The order of 3 forms of H₂SSi, by two-sided energy bounds

A. H₂SiS is planar (yz), with Si–S in that order along the twofold axis z. It has Si–H = 1.49 Å, Si–S = 1.96 Å and ∠HSiS = 125°. Its state is the lowest ¹A₁ in C₂v, from 8a₁² 3b₂² 9a₁² 3b₁² 4b₂².
B. HSiSH is a chain H–Si–S–H′ with dihedral angle τ (0° is cis), with z pointing from Si to S and H in the yz plane on the +y side. It has Si–H = 1.53 Å, Si–S = 2.16 Å, S–H′ = 1.36 Å, ∠HSiS = 95°, ∠H′SSi = 102° and τ = 0°. Its state is the lowest ¹A′ in Cs, from 10a′² 11a′² 12a′² 3a″² 13a′².
C. HSiSH is a chain H–Si–S–H′ with dihedral angle τ (0° is cis), with z pointing from Si to S and H in the yz plane on the +y side. It has Si–H = 1.53 Å, Si–S = 2.15 Å, S–H′ = 1.36 Å, ∠HSiS = 90°, ∠H′SSi = 98° and τ = 180°. Its state is the lowest ¹A′ in Cs, from 10a′² 11a′² 12a′² 3a″² 13a′².

At each geometry Ĥ is the Coulomb Hamiltonian of 10 electrons (22 more are frozen) in 9 orbitals: the highest occupied orbitals of restricted Hartree–Fock in cc-pVTZ, and the virtual combinations that complete the STO-3G space by largest overlap. Its rounded integrals define a finite-basis problem, not the continuum one. Bound the energy differences, in mEh, from k Lanczos steps on each Hartree–Fock (HF) determinant. Bounds are rounded outwards. Widths are taken from the printed bounds; other table entries, intermediate steps and diagnostics use unrounded values.

As exceptions, Ritz differences, bounds on differences and percentages based on them come from bounds that are already rounded. The percentage after “at least” is rounded down.

Count each spectrum from its own HF energy (−687.657 Eh for A), so that the first Lanczos element is a₁ = 0. Later diagonal elements are a_k, and off-diagonal ones b_k. β is the second level rounded down, proved by an untimed Cholesky factorization of the whole matrix with its lowest state lifted. Percentages are the largest uncertified weights of excitations.
form | HF energy | states | second level | β | largest part of b₁² | b₁ | a₂ | b₂
A | 0 | 1408 | 83% 3b₁ → 4b₁ | 220 | 11% 8a₁ 3b₂ → 10a₁ 5b₂ | 260.93 | 1328.98 | 542.48
B | 20.78683 | 2744 | 84% 3a″ → 4a″ | 226 | 11% 11a′² → 15a′² | 240.12 | 1226.38 | 443.37
C | 17.11076 | 2744 | 83% 3a″ → 4a″ | 226 | 13% 11a′² → 15a′² | 240.77 | 1227.45 | 449.15

The lowest Ritz value U is an upper bound, and Temple's U − σ²/(β − U) a lower one. Lehmann's, the best from the same moments, is the lowest level after adding the diagonal element that makes β an eigenvalue. Take k = 2. For A, U = 1328.98/2 − √(1328.98²/4 + 260.93²) ≈ −49.39, with the residual σ = 542.48×49.39/√(260.93² + 49.39²) = 100.89, so Temple gives −49.39 − 100.89²/269.39 ≈ −87.2. Lehmann's extra element is 220 + 542.48²/(1328.98 − 220 + 260.93²/220) = 427.5, which gives −81.8. For C, U = 1227.45/2 − √(1227.45²/4 + 240.77²) ≈ −45.54, with the residual σ = 449.15×45.54/√(240.77² + 45.54²) = 83.47, so Temple gives −45.54 − 83.47²/271.54 > −71.3. Lehmann's extra element is 226 + 449.15²/(1227.45 − 226 + 240.77²/226) = 386.4, which gives −68.1.

To enclose the difference between C and A (uncertified, 22.45), start from that of the HF energies, add a bound on the first one's correlation energy, and subtract the opposite bound on the second's. The correlation energies shown use Lehmann's bound:
k | ms | correlation, A | correlation, C | Ritz difference (no bound) | Temple | Lehmann | width/difference
1 | 9 | [−309.5, 0] | [−256.6, 0] | 17.1 | [−239.5, 326.7] | [−239.5, 326.7] | 25
2 | 17 | [−81.8, −49.3] | [−68.1, −45.5] | 20.9 | [−4.9, 58.9] | [−1.7, 53.5] | 2.5
3 | 26 | [−61.6, −54.2] | [−54.5, −49.3] | 22.01 | [14.8, 32.2] | [16.8, 29.5] | 0.57
4 | 35 | [−58.1, −55.4] | [−52.3, −50.4] | 22.11 | [18.7, 26.8] | [20.2, 24.9] | 0.21
6 | 52 | [−56.70, −56.18] | [−51.32, −51.00] | 22.29 | [21.53, 23.60] | [21.97, 22.82] | 0.038
8 | 69 | [−56.53, −56.41] | [−51.195, −51.125] | 22.40 | [22.183, 22.826] | [22.325, 22.516] | 0.0085
10 | 87 | [−56.509, −56.485] | [−51.173, −51.158] | 22.44 | [22.398, 22.564] | [22.422, 22.462] | 0.0018

Against the uncertified −56.51 and −51.17, the printed upper bounds at k = 4 are off by 1.11 and 0.77, which cancel to 0.34 in their difference. In the enclosure they add, along with Lehmann's 1.59 and 1.13, to 4.6 before its own rounding. The first row to prove that C lies above A is k = 3. Correlation within this space raises the difference by at least 31%.

form | largest weights (uncertified) | correlation, k = 10 | above A | kJ/mol | CCSD(T), kJ/mol
A | 95% RHF | [−56.509, −56.485] | 0 | 0 | 0
B | 95% RHF | [−50.928, −50.914] | [26.343, 26.382] | [69.16, 69.27] | 52.2
C | 95% RHF | [−51.173, −51.158] | [22.422, 22.462] | [58.86, 58.98] | 41.8

No other symmetry of the same spin in this space falls below these bounds. The last column, uncertified, correlates the valence electrons in all of cc-pVTZ. It puts C 29% below the middle of its interval, an effect of the small space that the bounds do not cover.